A moment bootstrap for the Kondo lattice model on the kagome lattice at n = 7/6

Spin-½ electrons move on an infinite two-dimensional lattice with sites A, B and C in each cell. Each site i also has a localized spin ½, labelled i′. Each cell's bonds, with the far end's cell offset in brackets, are A–B, A–C, B–C, B–A(1,0), C–A(0,1), B–C(1,−1). Each site has four bonds.

  H = −Σ_bonds t T_ij + Σ_sites J_K S_i·S_i′,

with T_ij = Σ_σ (c†_iσ c_jσ + h.c.), n_i = n_i↑ + n_i↓ and S_i the spin at i. Here t = 1 and J_K = −2. There are n = 7/6 electrons per site, or 7/2 per cell, and e is the ground-state energy per site. Which families of operators raise the lower bound on e most?

Bounds on e are rounded outwards (lower ones down, upper ones up). Gaps and percentages come from the rounded bounds.

For any operators O_a, the matrix ⟨O_a† O_b⟩ is positive semidefinite. The expectation values (moments) of a ground state averaged over the symmetries of H obey this. So the least energy of all symmetric moments that do, and that have the given density, is a lower bound, which a sum of squares certifies. Sites are named by position, so B10 is site B of cell (1,0). The equation of motion
  [c↑(A11), H] = −[c↑(B01) + c↑(C10) + c↑(B11) + c↑(C11)] − (S(A11′)·σ c(A11))↑
suggests which O to try, with σ the Pauli matrices.

Positive density matrices on single bonds, kept throughout, give e ≥ −3.4664. At that optimum the amplitudes g = ⟨c†_i↑ c_j↑⟩ around the unprimed orbital of a site have Σg² = 4 × 0.4117² ≈ 0.678, above Pauli's limit ⟨n↑⟩(1 − ⟨n↑⟩) = 0.583 × 0.417 ≈ 0.243. Operators are taken from windows: those of radius 0 to 2, counted in bonds, around the sites A00 B00 C00 hold 3, 9 and 21 sites. Taking as O every c_i and c†_i in the largest window gives −2.0236. That optimum has Σg² = 4 × 0.2027² ≈ 0.164. The orbital is empty, spin up, spin down or doubly occupied with probabilities 0.015, 0.402, 0.402 and 0.181, for which Cauchy–Schwarz allows 0.402(√0.015 + √0.181)² ≈ 0.121, so no state has these moments. Adding b_iσ = (2n_i,−σ − 1)c_iσ and S_i′ c_i gives −1.7980. With windows of radius 0, 1 and 2 this bound is −1.9891, −1.8674 and −1.7980.

Upper bounds come from trial states. Uncorrelated sites, filled at random so as to minimize just the on-site terms, have energy −5/12. A Fermi sea among frozen local spins (hardly any net spin) gives e ≤ −1.6543. Separate strips holding 5/6 of the bonds, in matrix-product states of bond dimension 50, give e ≤ −1.5493. A gap is the distance from a lower bound to −1.6543, relative to the energy −5/12 + 1.6543 ≈ 1.2376 gained over the uncorrelated sites.

Each round now tries every remaining family and keeps the best. One-site operators fill the window of radius 1, and the others that of radius 0, which has 3 bonds. Here a pair i, j is a bond; a triple i, j, k is any three connected sites; ñ_i = n_i − 1. Adjoints and all spin components are included, and an index may be primed. A ground state also has ⟨[H, O]⟩ = 0, which is tried for number-conserving O of low degree whose equation needs no new moments. Each entry is the rise of the rounded lower bound, in percent of the distance 0.1437 from −1.7980 to the upper bound, and 0 stands for anything under 0.05.
family | new moments at first | round 1 | round 2 | round 3 | round 4 | round 5
{n_i, n_i², S_i S_i′, S_i, c†_i c_j} | 83 | 0 | 0 | 0 | 0 | 0
{c_i c_i, c_i c_j} | 11 | 0 | 0 | 0 | 0 | 0
ñ_i c_j | 59 | 0 | 0 | 0.1 | kept | kept
S_i c_j | 157 | 7.8 | kept | kept | kept | kept
c†_i c_j c_j | 60 | 0 | 0 | 0.1 | 0.1 | kept
S_i S_j | 10 | 0 | 0 | 0 | 0 | 0
{c†_i b_j, b†_i b_j} | 11 | 0 | 0 | 0 | 0 | 0
S_i b_j | 161 | 0 | 1.0 | kept | kept | kept
c†_i c_j c_k | 73 | 0 | 0 | 0 | 0 | 0
ñ_i ñ_j c_k | 38 | 0 | 0 | 0 | 0 | 0
⟨[H, O]⟩ = 0 | 0 | 0.1 | 0.1 | 0.1 | 0.1 | 0.3
Once S_i c_j is in, the gain from S_i b_j grows from 0% to 1.0%.

In the ladder each row adds to those above it. The last columns are some uncertified means at one optimum. Sums and limits use their unrounded values.
added | moments | largest matrix | seconds for this solve alone | lower bound | gap | S_i·S_i′ | T_ij | Σg² | its Cauchy–Schwarz limit
bonds only | 36 | 10 | <0.1 | −3.4664 | 146% | 0.086 | 1.647 | 0.678 | 0.242
c_i | 49 | 21 | <0.1 | −2.0236 | 30% | 0.201 | 0.811 | 0.164 | 0.121
{b_i, S_i′ c_i} | 139 | 63 | 0.2 | −1.7980 | 12% | 0.134 | 0.765 | 0.146 | 0.237
S_i c_j | 296 | 75 | 0.4 | −1.7868 | 11% | 0.126 | 0.767 | 0.147 | 0.238
S_i b_j | 458 | 87 | 0.8 | −1.7853 | 11% | 0.123 | 0.769 | 0.148 | 0.239
ñ_i c_j | 520 | 93 | 1 | −1.7851 | 11% | 0.123 | 0.770 | 0.148 | 0.239
c†_i c_j c_j | 581 | 99 | 1 | −1.7849 | 11% | 0.123 | 0.770 | 0.148 | 0.239
⟨[H, O]⟩ = 0 | 581 | 99 | 1 | −1.7845 | 11% | 0.124 | 0.768 | 0.147 | 0.239
all the others at once | 861 | 108 | 2 | −1.7845 | 11% | 0.125 | 0.768 | 0.147 | 0.239
A spin with four neighbours has Σ_j S_i·S_j ≥ −1.5. In the row 'c_i', the unprimed orbital of a site holds a spin with probability 0.804, which allows −1.206, yet the sum is −1.289. The later rows respect this to 0.01 on that orbital.

From the bound −1.7845 after round 5, leaving out c_i costs 0.1661; {b_i, S_i′ c_i} costs 0.1399; S_i c_j costs 0.0134; S_i b_j costs 0.0018; ñ_i c_j costs 0.0006; c†_i c_j c_j costs 0.0004; ⟨[H, O]⟩ = 0 costs 0.0004.

The gap 0.1302 of the best bound splits among the terms of H by the difference of their uncertified means:
term | coefficient per site | mean in the bound | in the best trial state | part of the gap
S_i·S_i′ | −2 | 0.1245 | 0.0580 | 0.133
T_ij | −2 | 0.7677 | 0.7692 | −0.003

Result: −1.7845 ≤ e ≤ −1.6543, a gap of 11%.